Branching on symmetry in a 2-RDM bound: 9 electrons in 7 orbitals of the ozonide ion with its O2–O3 bond stretched to 2.30 Å

The ozonide ion (O₃⁻, SMILES [O]O[O-], with its heavy atoms numbered from the left), with its O2–O3 bond stretched from 1.33 to 2.30 Å. It lies in the xy plane. Bond lengths in Å: O1–O2 1.33. We keep 9 electrons in 7 localized ROHF/cc-pVDZ orbitals of the doublet, and freeze the other 16. Filled in the mean field: 1 = s(O2), 2 = σ(O1–O2), 3 = πz(O1–O2), 4 = p(O2). Half filled: 5 = πz*(O1–O2). Empty: 6 = p(O3), 7 = σ*(O1–O2).

H = Σ h_pq E_pq + ½ Σ (pq|rs)(E_pq E_rs − δ_qr E_ps), where E_pq = a_p†a_q + b_p†b_q, and a and b annihilate up and down electrons. Our bounds are for this finite model, defined by these rounded integrals, with h_pq = h_qp, (pq|rs) = (qp|rs) = (rs|pq) and all others zero. Repulsion integrals under 12 were replaced by their mean field. All energies are in millihartree.
h11 = −5472, h22 = −5371, h33 = −4738, h44 = −4746, h55 = −3899, h66 = −2150, h77 = −4472, h12 = −416, h14 = 17, h16 = −275, h17 = 148, h24 = −8, h26 = 103, h27 = 650, h35 = 540, h46 = −894, h67 = −12
(11|11) = 831, (11|22) = 535, (11|33) = 627, (11|44) = 699, (11|55) = 432, (11|66) = 312, (11|77) = 588, (22|22) = 825, (22|33) = 594, (22|44) = 545, (22|55) = 598, (22|66) = 251, (22|77) = 749, (33|33) = 613, (33|44) = 572, (33|55) = 511, (33|66) = 265, (33|77) = 595, (44|44) = 688, (44|55) = 414, (44|66) = 340, (44|77) = 565, (55|55) = 648, (55|66) = 220, (55|77) = 592, (66|66) = 714, (66|77) = 258, (77|77) = 743
(12|12) = 33, (13|13) = 99, (14|14) = 130, (15|15) = 40, (16|16) = 21, (17|17) = 68, (23|23) = 45, (24|24) = 28, (25|25) = 25, (27|27) = 221, (34|34) = 26, (35|35) = 159, (37|37) = 29, (46|46) = 83, (47|47) = 27, (57|57) = 31
(11|14) = −17, (11|16) = 56, (11|17) = 58, (11|26) = −16, (11|27) = −178, (11|35) = −186, (11|46) = 143, (11|67) = 17, (22|12) = 53, (22|16) = 27, (22|17) = −87, (22|26) = −23, (22|27) = 17, (22|35) = 15, (22|46) = 108, (33|12) = 32, (33|16) = 36, (33|17) = −29, (33|26) = −15, (33|27) = −84, (33|35) = −91, (33|46) = 114, (44|12) = 29, (44|16) = 36, (44|27) = −155, (44|35) = −141, (44|46) = 129, (55|16) = 21, (55|17) = −48, (55|26) = −17, (55|27) = 93, (55|35) = 96, (55|46) = 72, (66|14) = 44, (66|16) = −16, (66|26) = 23, (66|27) = −40, (66|35) = −41, (66|46) = −109, (77|12) = 33, (77|16) = 33, (77|17) = −59, (77|26) = −21, (77|27) = −12, (77|46) = 115
(12|17) = −42, (12|27) = −29, (12|46) = 12, (13|15) = −62, (13|23) = 31, (13|37) = −20, (13|57) = 12, (14|16) = 37, (14|24) = 29, (14|26) = 12, (14|47) = −23, (15|23) = −20, (16|27) = −15, (16|35) = −16, (16|46) = 22, (17|27) = −13, (17|35) = −25, (23|37) = −14, (23|57) = 31, (24|47) = −25, (25|37) = 20, (25|57) = 16, (27|35) = 148, (27|46) = −45, (34|45) = −15, (35|46) = −38

We want a narrow window on the energy E of the lowest doublet. Does symmetry help more than further positivity conditions? The variational 2-RDM (two-electron reduced density matrix) lower bound, or bootstrap, is a semidefinite program. Its unknowns are the one- and two-body moments (expectation values), and it minimizes ⟨H⟩ under conditions that the true state meets. The moments that it finds, the minimizer, need not be those of any state. They can be taken real, and averaged over spin rotations and the changes of orbitals' signs that leave H unchanged. For an open shell, averaging over rotations makes the program smaller but the bound weaker. We start with the sum rules ⟨N⟩ = 9, ⟨E_pq N⟩ = 9⟨E_pq⟩ and ⟨S²⟩ = ¾, and with ⟨O†O⟩ ≥ 0 for every O that removes two electrons (the P condition), adds two (Q) or moves one (G). Our plan from the start is to branch on a symmetry. In the first step we compare that with some cheap conditions, and then we set a target for the gap. At each later step we try further conditions, going on to larger ones, up to a limit, if none gains much. We shortlist them by their results, and from that list keep the cheapest that meets the target, or else the cheapest that gains at least nine tenths as much as the best.

For orbital 1, say, α1 = a1†a1, β1 = b1†b1, α1′ = 1 − α1, n1 = E11, m1 = 2 − n1, q1 = n1 − 1, S1 is its spin, and z1, s1 and d1 project on zero, single and double occupation. A configuration lists the number of electrons in each orbital. The upper bound comes from a trial state, here the lowest doublet eigenvector, at −24418.153. Its main configurations, with their weights rounded down, are 2222100 92.3%, 2112201 1.8%, 2221110 1.4%, 2220120 0.96%, 2022102 0.94%, 2212200 0.92%. Numbers are computed in floating point unless they are called proved. Proved bounds are rounded outwards. Unproved energies and gains can be off by 1 in their last digit, as we round them so that they add up. Working uses the printed numbers, an expectation value given without working uses the unrounded moments, and a 0 may be a small number rounded.

Step 1. P, Q and G give −24428.991, which leaves a gap of 10.838. We show a few of the moments, rounded, in units of 10⁻⁴. We mostly pick ones that differ a lot from the trial state's, or that a test below depends on.
moment | meaning | trial state | minimizer
n6 | electrons in p(O3) | 453 | 802
m2n7 | holes in σ(O1–O2) times electrons in σ*(O1–O2) | 647 | 788
m4n7 | holes in p(O2) times electrons in σ*(O1–O2) | 64 | 324
n6n7 | electrons in p(O3) times electrons in σ*(O1–O2) | 54 | 638
S5·S6 | spin correlation of πz*(O1–O2) and p(O3) | 7 | 123
E53 | an electron from πz(O1–O2) to πz*(O1–O2) | 850 | 854
E52E73 | electrons from σ(O1–O2) to πz*(O1–O2) and from πz(O1–O2) to σ*(O1–O2) | 585 | 175
Against the trial state, the minimizer changes the terms of H that move no electrons by +24.23. Among the others, it saves most on moving an electron from πz(O1–O2) to πz*(O1–O2) (−8.92), then two electrons from σ(O1–O2) and πz(O1–O2) to πz*(O1–O2) and σ*(O1–O2) (−6.93), then an electron from p(O2) to p(O3) (−4.61).

To find the numbered tests, we scan thousands of simple inequalities at the minimizer, and pick a few that it breaks, favouring short ones with a large estimated gain. For contrast, we sometimes add one that it meets.

(1) An odd number of electrons in s(O2), σ(O1–O2), p(O2) and σ*(O1–O2) leaves a net spin. With Y = m1 + m2 + m4 − n7 − 1 and T = S1 + S2 + S4 + S7, Y + 2Tz is odd, so its square is at least 1, and averaging over rotations gives 3Y² + 4T² ≥ 3.
⟨Y²⟩ = ⟨1 − m1 − m2 − m4 + 3 n7 + 2 z1 + 2 z2 + 2 z4 + 2 d7 + 2 m1m2 + 2 m1m4 − 2 m1n7 + 2 m2m4 − 2 m2n7 − 2 m4n7⟩ = 10000 − 90 − 498 − 573 + 3(601) + 2(16) + 2(116) + 2(159) + 2(205) + 2(25) + 2(28) − 2(122) + 2(83) − 2(788) − 2(324) = 9438
⟨T²⟩ = ⟨¾ s1 + ¾ s2 + ¾ s4 + ¾ s7 + 2 S1·S2 + 2 S1·S4 + 2 S1·S7 + 2 S2·S4 + 2 S2·S7 + 2 S4·S7⟩ = ¾(57) + ¾(265) + ¾(255) + ¾(190) + 2(−4) + 2(−6) + 2(−22) + 2(2) + 2(−153) + 2(9) ≈ 227
⟨3Y² + 4T² − 3⟩ = 3(9438) + 4(227) − 30000 = −778, which is impossible. The trial state gives 264. Mixing in 778/1042 ≈ 75% of the trial state would repair it, so alone it can close at most that much of the gap.

Erdahl's T1 condition is ⟨O†O + OO†⟩ ≥ 0 for any sum O of products of three annihilators. The three-body terms cancel. T2 is like T1, but for products of a creator followed by two annihilators. Braces limit O to some orbitals. Three sets in braces give the orbitals for each of O's three factors. Doublet or quartet limits O to that spin.
A condition's cost is its number of Lagrange multipliers: one for an equation or inequality, and r(r + 1)/2 for each spin block with r rows, which makes 3724 for P, Q and G. Its least eigenvalue is that of its matrix at the current minimizer, in the moments' units, with a row for each distinct product of operators. Its gain is the rise in the bound when we add it and solve again.
To search for good orbitals for a type of condition, we estimate the gains of many choices, solve with up to three of the most promising, and list the best. Other candidates may just take the orbitals of a numbered test. In all we solve with 11 conditions, and list 5.
condition | cost | least eigenvalue | gain
(1) alone | 1 | – | 0.291
T1 on {3,5,6} | 37 | −74 | 0.334
quartet T2 on {2,3,5,7} | 300 | −66 | 1.581
T1 on {2,7}{1,2,7}{3,4,5} | 345 | −88 | 2.118
T2 on {2,5,7} | 423 | −65 | 0.707

Now consider symmetry. Every term of H changes the number of electrons in {3,5} by an even amount, so an eigenstate can be taken to have a definite parity there, which is that of the number of singly occupied orbitals.
{3,5} is odd in the trial state, which requires −1 + s3 + s5 = 0. The minimizer has ⟨−1 + s3 + s5⟩ = −10000 + 297 + 9571 = −132, which shows that it mixes in the other parity.

We can ask that a few orbitals have a positive reduced density matrix, with only the electron numbers and spins that the other orbitals can complete. Its higher moments are new unknowns, shared with any other condition on those orbitals.
We can add the density matrix of such a set with both parities, or branch: solve once with only its even states and once with only its odd ones, and take the lower of the two bounds.
orbitals | both parities | even | odd | gain
{3,5} | −24428.991 | −24351.757 | −24427.324 | 1.667
As planned, we branch on {3,5}, which gains less than the best of the conditions above, even though we put a low cap on their cost. Adding all of T1 instead would gain 5.708 at a cost of 6958. The even branch is already above the trial state, so only the odd one needs more work, and its gap is 9.171. We set a target of 2. From now on, a density matrix keeps only the states that can occur in that branch.

Step 2.
moment | meaning | trial state | minimizer
d7 | σ*(O1–O2) doubly occupied | 128 | 202
m4n7 | holes in p(O2) times electrons in σ*(O1–O2) | 64 | 300
n6n7 | electrons in p(O3) times electrons in σ*(O1–O2) | 54 | 511
S4·S5 | spin correlation of p(O2) and πz*(O1–O2) | −7 | −130
E52E73 | electrons from σ(O1–O2) to πz*(O1–O2) and from πz(O1–O2) to σ*(O1–O2) | 585 | 43

(2) An odd number of electrons in s(O2), σ(O1–O2), p(O2) and σ*(O1–O2) leaves a net spin. With Y = m1 + m2 + m4 − n7 − 1 and T = S1 + S2 − S4 + S7, Y + 2Tz is odd, so 3Y² + 4T² ≥ 3.
⟨Y²⟩ = ⟨1 − m1 − m2 − m4 + 3 n7 + 2 z1 + 2 z2 + 2 z4 + 2 d7 + 2 m1m2 + 2 m1m4 − 2 m1n7 + 2 m2m4 − 2 m2n7 − 2 m4n7⟩ = 10000 − 86 − 503 − 553 + 3(595) + 2(16) + 2(116) + 2(154) + 2(202) + 2(25) + 2(31) − 2(117) + 2(110) − 2(801) − 2(300) = 9515
⟨T²⟩ = ⟨¾ s1 + ¾ s2 + ¾ s4 + ¾ s7 + 2 S1·S2 − 2 S1·S4 + 2 S1·S7 − 2 S2·S4 + 2 S2·S7 − 2 S4·S7⟩ = ¾(55) + ¾(271) + ¾(245) + ¾(191) + 2(−5) − 2(−6) + 2(−21) − 2(−3) + 2(−151) − 2(20) = 195.5
⟨3Y² + 4T² − 3⟩ = 3(9515) + 4(195.5) − 30000 = −673, which is impossible. The trial state gives 372. So alone it can close at most 673/1045 ≈ 64% of the gap.

(3) W = S2·S7 − S3·S7 vanishes unless σ*(O1–O2) has an unpaired electron. If only orbital 2 has one too, W ≥ −¾, and if only 3 has, W ≥ −¼. If both have, W is 0 in the quartet and ±½√3 in the doublets. So, rounding down, W ≥ −⅞ s7.
⟨⅞ s7 + S2·S7 − S3·S7⟩ = ⅞(191) + (−151) − 64 ≈ −48, which is impossible. The trial state gives 33. So alone it can close at most 48/81 ≈ 59% of the gap.

(4) Let T = S1 + S2 + S7, the spin of s(O2), σ(O1–O2) and σ*(O1–O2), and X = s2 − s1 − s7. If just 2 is singly occupied, X = 1 and a spin is left over, so T² ≥ ¾. Otherwise X ≤ 0. So T² ≥ ¾X.
⟨T² − ¾X⟩ = ⟨(3/2) s1 + (3/2) s7 + 2 S1·S2 + 2 S1·S7 + 2 S2·S7⟩ = (3/2)(55) + (3/2)(191) + 2(−5) + 2(−21) + 2(−151) = 15, so it holds. The trial state gives 88.

T2′ extends T2 by letting each of its two squares add its own single annihilators, on any of the same orbitals, to O. A triangle inequality says that the probabilities of an occupation pattern on three spin orbitals and of its opposite have a nonnegative sum.
We solve with 16 conditions, and list 9.
condition | cost | least eigenvalue | gain
(2) alone | 1 | – | 0.277
(3) alone | 1 | – | 0.354
doublet T1 on {2,7}{3,5}{1,2,7} | 136 | −77 | 1.030
quartet T2 on {2,3,5,7} | 300 | −52 | 1.513
T1 on {2,7}{1,2,7}{3,4,5} | 345 | −77 | 1.944
T2 on {2,7}†{3,5}{1,2,7} | 378 | −89 | 2.160
T1 on {2,4}{6,7}{1,2,4,5,6} | 543 | −44 | 1.020
T2′ on {2,3,7} | 606 | −41 | 0.734
all triangle inequalities | 728 | −17 | 0.152
We keep T1 on {2,7}{1,2,7}{3,4,5}, and the gap falls to 7.227.

Step 3.
moment | meaning | trial state | minimizer
m2n6 | holes in σ(O1–O2) times electrons in p(O3) | 52 | 225
n6n7 | electrons in p(O3) times electrons in σ*(O1–O2) | 54 | 397
S5·S6 | spin correlation of πz*(O1–O2) and p(O3) | 7 | 90
E74² | a pair from p(O2) to σ*(O1–O2) | −326 | −955
E52E73 | electrons from σ(O1–O2) to πz*(O1–O2) and from πz(O1–O2) to σ*(O1–O2) | 585 | 107

(5) This tests the amplitude for moving a pair from p(O2) to σ*(O1–O2) with the T2 operators u = a7†a4a6, v = a7†a1a6, w = b7†a4b6 and x = b4†a6b7, writing (u,v) for ⟨u†v + vu†⟩.
(u,u) = ⟨α4α6α7′ + α4′α6′α7⟩ = ⟨½ n6 − ¼ m4n6 + ¼ m4n7 − ¼ n6n7 + ⅓ S4·S6 − ⅓ S4·S7 − ⅓ S6·S7⟩ = −4, which is already impossible
(v,v) = ⟨α1α6α7′ + α1′α6′α7⟩ = ⟨½ n6 − ¼ m1n6 + ¼ m1n7 − ¼ n6n7 + ⅓ S1·S6 − ⅓ S1·S7 − ⅓ S6·S7⟩ = 207
(w,w) = ⟨α4β6β7′ + α4′β6′β7⟩ = ⟨½ n6 − ¼ m4n6 + ¼ m4n7 − ¼ n6n7 − ⅓ S4·S6 + ⅓ S4·S7 − ⅓ S6·S7⟩ = 129
(x,x) = ⟨β4′α6β7 + β4α6′β7′⟩ = ⟨1 − ½ m4 − ½ n6 − ½ n7 + ¼ m4n6 + ¼ m4n7 + ¼ n6n7 + ⅓ S4·S6 − ⅓ S4·S7 − ⅓ S6·S7⟩ = 9442
(u,v) = ⟨a4†a1α6 − a4†a1α7⟩ = ⟨⅙ E41n6 − ⅙ E41n7 − ⅙ E61E46 + ⅙ E71E47⟩ = −46
(u,w) = ⟨a6†b7†b6a7⟩ = ⟨−⅔ S6·S7⟩ = 16
(u,x) = ⟨−a7†b7†b4a4⟩ = ⟨−½ E74²⟩ = 478
(v,w) = 0
(v,x) = ⟨−a7†b7†b4a1⟩ = ⟨−½ E71E74⟩ = 50
(w,x) = 0
For O = 18u + 4v − 2w − x, (O,O) = 324(−4) + 16(207) + 4(129) + 9442 + 144(−46) − 72(16) − 36(478) − 16(0) − 8(50) + 4(0) = −13410, which is impossible. The trial state gives 6065.

(6) This tests the amplitude for moving an electron from s(O2) to p(O2) with the T1 operators u = b2a4a6, v = a4a6b6, w = a1b2a6 and x = a2b4a6.
(u,u) = ⟨β2α4α6 + β2′α4′α6′⟩ = ⟨½ n6 + ¼ m2m4 − ¼ m2n6 − ¼ m4n6 − ⅓ S2·S4 − ⅓ S2·S6 + ⅓ S4·S6⟩ = −3, which is already impossible
(v,v) = ⟨α4α6β6 + α4′α6′β6′⟩ = ⟨½ m4 + d6 − ½ m4n6⟩ = 18
(w,w) = ⟨α1β2α6 + α1′β2′α6′⟩ = ⟨½ n6 + ¼ m1m2 − ¼ m1n6 − ¼ m2n6 − ⅓ S1·S2 + ⅓ S1·S6 − ⅓ S2·S6⟩ = 206
(x,x) = ⟨α2β4α6 + α2′β4′α6′⟩ = ⟨½ n6 + ¼ m2m4 − ¼ m2n6 − ¼ m4n6 − ⅓ S2·S4 + ⅓ S2·S6 − ⅓ S4·S6⟩ = 134
(u,v) = ⟨−b6†b2α4′ + b6†b2α6⟩ = ⟨½ E62n6 − ⅓ E62m4 + ⅙ E64E42⟩ = −13
(u,w) = ⟨a4†a1β2′ − a4†a1α6⟩ = ⟨⅓ E41m2 − ⅙ E41n6 − ⅙ E42E21 + ⅙ E61E46⟩ = 54
(u,x) = ⟨−a2†b4†b2a4⟩ = ⟨⅔ S2·S4⟩ = −10
(v,w) = ⟨−a4†b6†b2a1⟩ = ⟨−⅓ E41E62 − ⅙ E61E42⟩ = 2
(v,x) = ⟨−a4†b6†b4a2⟩ = ⟨⅙ E62m4 − ⅓ E64E42⟩ = −5
(w,x) = ⟨a2†b4†b2a1⟩ = ⟨−⅙ E41m2 + ⅓ E42E21⟩ = −2
For O = 8u + 3v − 2w + x, (O,O) = 64(−3) + 9(18) + 4(206) + 134 + 48(−13) − 32(54) + 16(−10) − 12(2) + 6(−5) − 4(−2) = −1630, which is impossible. The trial state gives 351.

A density matrix has a row for each allowed state. Higher moments are chosen to make the least eigenvalue as large as possible, even where kept conditions share them.
We solve with 30 conditions, and list 12. From a long list like this one we also drop some at random, but never the best of all.
condition | cost | least eigenvalue | gain
(5) with any coefficients | 10 | −39 | 0.244
T1 on {6}{1,4}{2,6} | 24 | −27 | 0.133
density matrix of {2,3,7} | 99 | −2.2 | 0.496
density matrix of {2,3,5,7} | 208 | −4.3 | 2.258
T1 on {1,2,4,6} | 220 | −37 | 0.304
T2 on {2,7}†{3,5}{1,2,7} | 378 | −27 | 0.566
T2 on {3,5,7}†{1,2}{3,7} | 378 | −25 | 0.558
T1 on {2,4,6}{4,6,7}{1,2,4,6} | 551 | −45 | 0.787
all triangle inequalities | 728 | −10 | 0.015
T1 on {1,2,4,6,7} | 875 | −53 | 1.087
T2 on {2,3,5,7}†{2,7}{2,3,5} | 1200 | −43 | 1.098
quartet T2 on {1,2,4,6,7} | 1275 | −59 | 0.941
We keep the density matrix of {2,3,5,7}, and the gap falls to 4.969.

Step 4.
moment | meaning | trial state | minimizer
z4 | p(O2) empty | 107 | 124
n6n7 | electrons in p(O3) times electrons in σ*(O1–O2) | 54 | 245
S4·S5 | spin correlation of p(O2) and πz*(O1–O2) | −7 | −83
S5·S6 | spin correlation of πz*(O1–O2) and p(O3) | 7 | 81
E72E53 | electrons from σ(O1–O2) to σ*(O1–O2) and from πz(O1–O2) to πz*(O1–O2) | −1825 | −1924
Against the trial state, the minimizer changes the terms of H that move no electrons by +11.26. Among the others, it saves most on moving two electrons from σ(O1–O2) and πz(O1–O2) to πz*(O1–O2) and σ*(O1–O2) (−3.26), then a pair from σ(O1–O2) to σ*(O1–O2) (−1.82), then two electrons from σ(O1–O2) and p(O2) to p(O3) and σ*(O1–O2) (−1.68).

(7) X = 2 q5 + n6 − m3 takes integer values, so X² ≥ X.
⟨X⟩ = ⟨2 q5 + n6 − m3⟩ = 2(367) + 552 − 416 = 870
⟨X²⟩ = ⟨4 + m3 + n6 + 2 z3 − 4 s5 + 2 d6 − 4 m3q5 − 2 m3n6 + 4 q5n6⟩ = 40000 + 416 + 552 + 2(20) − 4(9624) + 2(133) − 4(367) − 2(131) + 4(−10) = 1008
⟨½X(X − 1)⟩ = ½(1008) − ½(870) = 69, so it holds. The trial state gives 191.

(8) W = 2 S4·S6 + S4·S5 vanishes unless p(O2) has an unpaired electron. If only orbital 6 has one too, W ≥ −3/2, and if only 5 has, W ≥ −¾. If both have, W is ¾ in the quartet and −¾ ± ½√3 in the doublets. So, rounding down, W ≥ −(13/8) s4.
⟨(13/8) s4 + 2 S4·S6 + S4·S5⟩ = (13/8)(244) + 2(−176) + (−83) = −38.5, which is impossible. The trial state gives 35.

(9) This tests the amplitude for moving an electron from s(O2) to σ(O1–O2) with the T2 operators u = b6†a2a7, v = b6†a1a7, w = b6†a2a6 and x = b7†a2a6.
(u,u) = ⟨α2β6′α7 + α2′β6α7′⟩ = ⟨½ n7 + ¼ m2n6 − ¼ m2n7 − ¼ n6n7 + ⅓ S2·S6 + ⅓ S2·S7 + ⅓ S6·S7⟩ = 10
(v,v) = ⟨α1β6′α7 + α1′β6α7′⟩ = ⟨½ n7 + ¼ m1n6 − ¼ m1n7 − ¼ n6n7 + ⅓ S1·S6 + ⅓ S1·S7 + ⅓ S6·S7⟩ = 201
(w,w) = ⟨α2α6β6′ + α2′α6′β6⟩ = ⟨½ n6 − d6 + ⅔ S2·S6⟩ = 145
(x,x) = ⟨α2α6β7′ + α2′α6′β7⟩ = ⟨½ n6 − ¼ m2n6 + ¼ m2n7 − ¼ n6n7 + ⅓ S2·S6 + ⅓ S2·S7 + ⅓ S6·S7⟩ = 309
(u,v) = ⟨−a2†a1β6 + a2†a1α7⟩ = ⟨−⅓ E21n6 + ⅙ E21n7 − ⅙ E61E26 − ⅙ E71E27⟩ = 59
(u,w) = ⟨a7†a6 − a7†a6α2′ − a7†a6β6⟩ = ⟨½ E76 − ½ n6E76 − ⅙ E76m2 − ⅙ E72E26⟩ = −27
(u,x) = ⟨−a7†b7†b6a6⟩ = ⟨−½ E76²⟩ = −36
(v,w) = ⟨a1†a7†a6a2⟩ = ⟨⅙ E12E76 − ⅙ E72E16⟩ = 25
(v,x) = 0
(w,x) = ⟨b7†b6α2′ − b7†b6α6⟩ = ⟨−½ n6E76 + ⅓ E76m2 − ⅙ E72E26⟩ = −3
For O = 6u − 2v + w + x, (O,O) = 36(10) + 4(201) + 145 + 309 − 24(59) + 12(−27) + 12(−36) − 4(25) − 4(0) + 2(−3) = −660, which is impossible. The trial state gives 962. So alone it can close at most 660/1622 ≈ 41% of the gap.

We solve with 34 conditions, and list 12.
condition | cost | least eigenvalue | gain
(9) alone | 1 | – | 0.112
density matrix of {4,5,6} | 99 | −4.7 | 0.088
(7) for every choice of orbitals | 105 | – | 0.000
T2 on {6,7}†{1,2}{6,7} | 172 | −18 | 0.160
(8) for every choice of orbitals | 210 | – | 0.026
T2′ on {3,4,5} | 606 | −23 | 0.075
doublet T1 on {4,6}{1,2,3,5}{1,2,4,5,6} | 1081 | −54 | 0.292
T2 on {2,3,5,7}†{2,7}{2,3,5} | 1200 | 3.9 | 0.000
quartet T2 on {1,2,4,6,7} | 1275 | −37 | 0.657
T1 on {1,2,3,4,6,7} | 2695 | −34 | 1.165
T2′ on {1,2,4,6,7}†{2,4,6}{4,6,7} | 3705 | −32 | 0.536
all of T1 | 6958 | −64 | 1.662
The last addition has cut the gain of T2 on {2,3,5,7}†{2,7}{2,3,5} from 1.098 to 0.000. We keep all of T1, and the gap falls to 3.307.

Step 5.
moment | meaning | trial state | minimizer
m3n6 | holes in πz(O1–O2) times electrons in p(O3) | 58 | 129
S4·S5 | spin correlation of p(O2) and πz*(O1–O2) | −7 | −40
S5·S6 | spin correlation of πz*(O1–O2) and p(O3) | 7 | 27
E72² | a pair from σ(O1–O2) to σ*(O1–O2) | −1937 | −2012
E72E53 | electrons from σ(O1–O2) to σ*(O1–O2) and from πz(O1–O2) to πz*(O1–O2) | −1825 | −1915

(10) The spin of πz*(O1–O2) can couple to s(O2) only while that holds one electron, and S1·S5 is −¾ in a singlet and ¼ in a triplet. So S1·S5 ≤ ¼ s1.
⟨¼ s1 − S1·S5⟩ = ¼(53) − 6 = 7.25, so it holds. The trial state gives 12.6.

We solve with 6 conditions, and list 5.
condition | cost | least eigenvalue | gain
density matrix of {1,2,6,7} | 637 | −0.29 | 0.596
T2 on {1,2,3,4,5,7}†{3,5,7}{1,2,3,5} | 8745 | −11 | 0.319
T2′ on {1,2,3,5,7} | 10455 | −13 | 0.414
T2 on {1,2,3,4,5,7}†{2,5,7}{1,2,3,4,5,6,7} | 23796 | −11 | 0.538
all of T2 | 69874 | −19 | 1.954
We keep all of T2, and the gap falls to 1.353.

That meets the target. Without branching, the same additions and the density matrix of {3,5} with both parities would leave 1.509. For comparison, the odd branch would leave 4.550 with all of T1 at a cost of 6958, or 0.725 with all of T2′ at a cost of 74781.

For the member of the multiplet with Sz = S, which S₊ annihilates, instead of the average over rotations, P, Q and G alone would cost 10675 and leave an energy gap of 4.813.

For the conditions that we kept, the Lagrange multipliers write H as a constant plus terms with nonnegative expectation values (a sum-of-squares certificate, too long to print). Rounding them and the trial state, checking in exact arithmetic and rounding the result outwards proves that the even branch is at least −24351.758, and that −24419.506 ≤ E ≤ −24418.152.
Evaluating the certificate in the trial state shows where the remaining gap is, rounded so as to add up: 0.019 in P, 0.061 in Q, 0.148 in G, 0.081 in the density matrix of {2,3,5,7}, 0.011 in all of T1 and 1.033 in all of T2. The other conditions have under 0.001 each.